Is there a gap in a four-state chain with the moves 01 ↔ 32 and 02 ↔ 20?

Each site of an infinite chain has the states |0⟩, |1⟩, |2⟩, |3⟩, and H = Σhᵢ, where hᵢ acts on 2 consecutive sites as P₁ + P₂ + 2P₃, with orthogonal projectors on
P₁: 2|01⟩ + 3|32⟩
P₂: 2|02⟩ − 3|20⟩
P₃: the span of |03⟩, |22⟩, |30⟩
Bound Δ, the infimum of the positive spectrum over all finite defects and domain walls between zero-energy states.

All bounds are rounded outwards (lower ones down, upper ones up). The percentage width comes from the printed bounds.

The moves conserve the counts N(1) + N(2) and N(1) + N(3). Up to period 3, the repeating patterns on which no term acts are 0, 1, 3, 12, 13, 112, 113, 123 and 133.

Upper bounds. H maps a finite defect in such patterns only to other shapes and positions of it, and any positive level among these is at least Δ. A search of hundreds of defects for low levels gave these examples:
- …111 0 2121…, …111 20 1212… and …111 232 2121… form a closed class, which stays in place. On it 13H = [[4,−6,0], [−6,13,6], [0,6,35]]. Here the lowest level is at most 0.05980, a root of 169x³ − 676x² + 575x − 32.
- …111 002 111…, …111 020 111…, …111 200 111…, …111 0232 111… and …111 2032 111… form a closed class, which stays in place. On it 13H = [[4,−6,0,0,0], [−6,17,−6,6,0], [0,−6,13,0,6], [0,6,0,13,−6], [0,0,6,−6,44]]. Here the lowest level is at most 0.03119, a root of 2197x⁴ − 13182x³ + 21541x² − 8868x + 256.
- …111 0210 111… belongs to a closed class of 7 shapes, which stays in place. Here the lowest level is at most 0.0291473.

On 3 sites, h₁+h₂ splits the strings on which it acts into connected classes:
001 032 (and 2 more with this spectrum): [[4,6], [6,35]]/13, characteristic polynomial 13x² − 39x + 8, eigenvalues (39 − √1105)/26, (39 + √1105)/26
002 020 200 (and 1 more with this spectrum): [[4,−6,0], [−6,13,−6], [0,−6,9]]/13, eigenvalues 0, 7/13, 19/13
003 (and 10 more with this spectrum): 2
010 302 320: [[4,0,6], [0,30,−6], [6,−6,18]]/13, characteristic polynomial 169x³ − 676x² + 660x − 72, eigenvalues 0.124, 1.36, 2.51
011 321 (and 3 more with this spectrum): [[4,6], [6,9]]/13, eigenvalues 0, 1
022 202 220: [[30,−6,0], [−6,13,−6], [0,−6,35]]/13, characteristic polynomial 169x³ − 1014x² + 1823x − 870, eigenvalues 0.753, 2.41, 2.84
030 (and 2 more with this spectrum): 4
301 332: [[30,6], [6,9]]/13, characteristic polynomial 13x² − 39x + 18, eigenvalues (39 − 3√65)/26, (39 + 3√65)/26

Lower bounds. Let εₘ be the least nonzero level of m consecutive terms with open ends. Terms more than 1 apart commute, so their products are ≥ 0, and ‖h‖ ≤ 2. Squaring the block and adding its translates, as Knabe did, then gives Δ ≥ (mεₘ − 2)/(m − 1), which no length below makes positive. More flexibly, a semidefinite program makes Σᵢⱼhᵢhⱼ/(m − |i − j|) − γΣhᵢ/m + Y⊗1 − 1⊗Y ≥ 0 on the block, where Y acts on the excited states of m − 1 terms, within each class of strings that they connect. Over all translates Y cancels and only distant products are missing, so H² ≥ γH and Δ ≥ γ.
m | largest matrix | εₘ ≥ | in the class of | unknowns in Y | γ | seconds
2 | 3 | 0.1244 | 010 | 5 | fails (≈ −0.80) | 0.04
3 | 6 | 0.0311 | 0021 | 48 | fails (≈ −0.14) | 0.1
4 | 10 | 0.0291 | 02101 | 306 | 0.00635 | 2
5 | 20 | 0.0291 | 021011 | 1707 | 0.0291471 | 9

What mattered at m = 5. Each version of that inequality is limited by a worst block state (uncertified), whose products at distance 0, 1, … add up to about the best γ, in units of its energy. With Y = 0 it has 16, 28, 31, 17, 8% of its energy on successive terms (averaged over degenerate states), whereas Y forces equal shares.
version | % of its energy in the leading parts of h | products by distance | γ
Y = 0 | P₂: 36, P₃: 35, P₁: 29 | 1.354, −1.767, 0.163, ≈0, ≈0 | none
no products beyond distance 1 | P₁: 50, P₃: 36, P₂: 14 | 1.356, −1.594 | none
full | P₂: 56, P₁: 36, P₃: 8 | 1.0784, −1.0937, 0.0421, 0.0023, ≈0 | 0.0291471

So 0.0291471 ≤ Δ ≤ 0.0291473, a width of under 0.001% of the upper bound.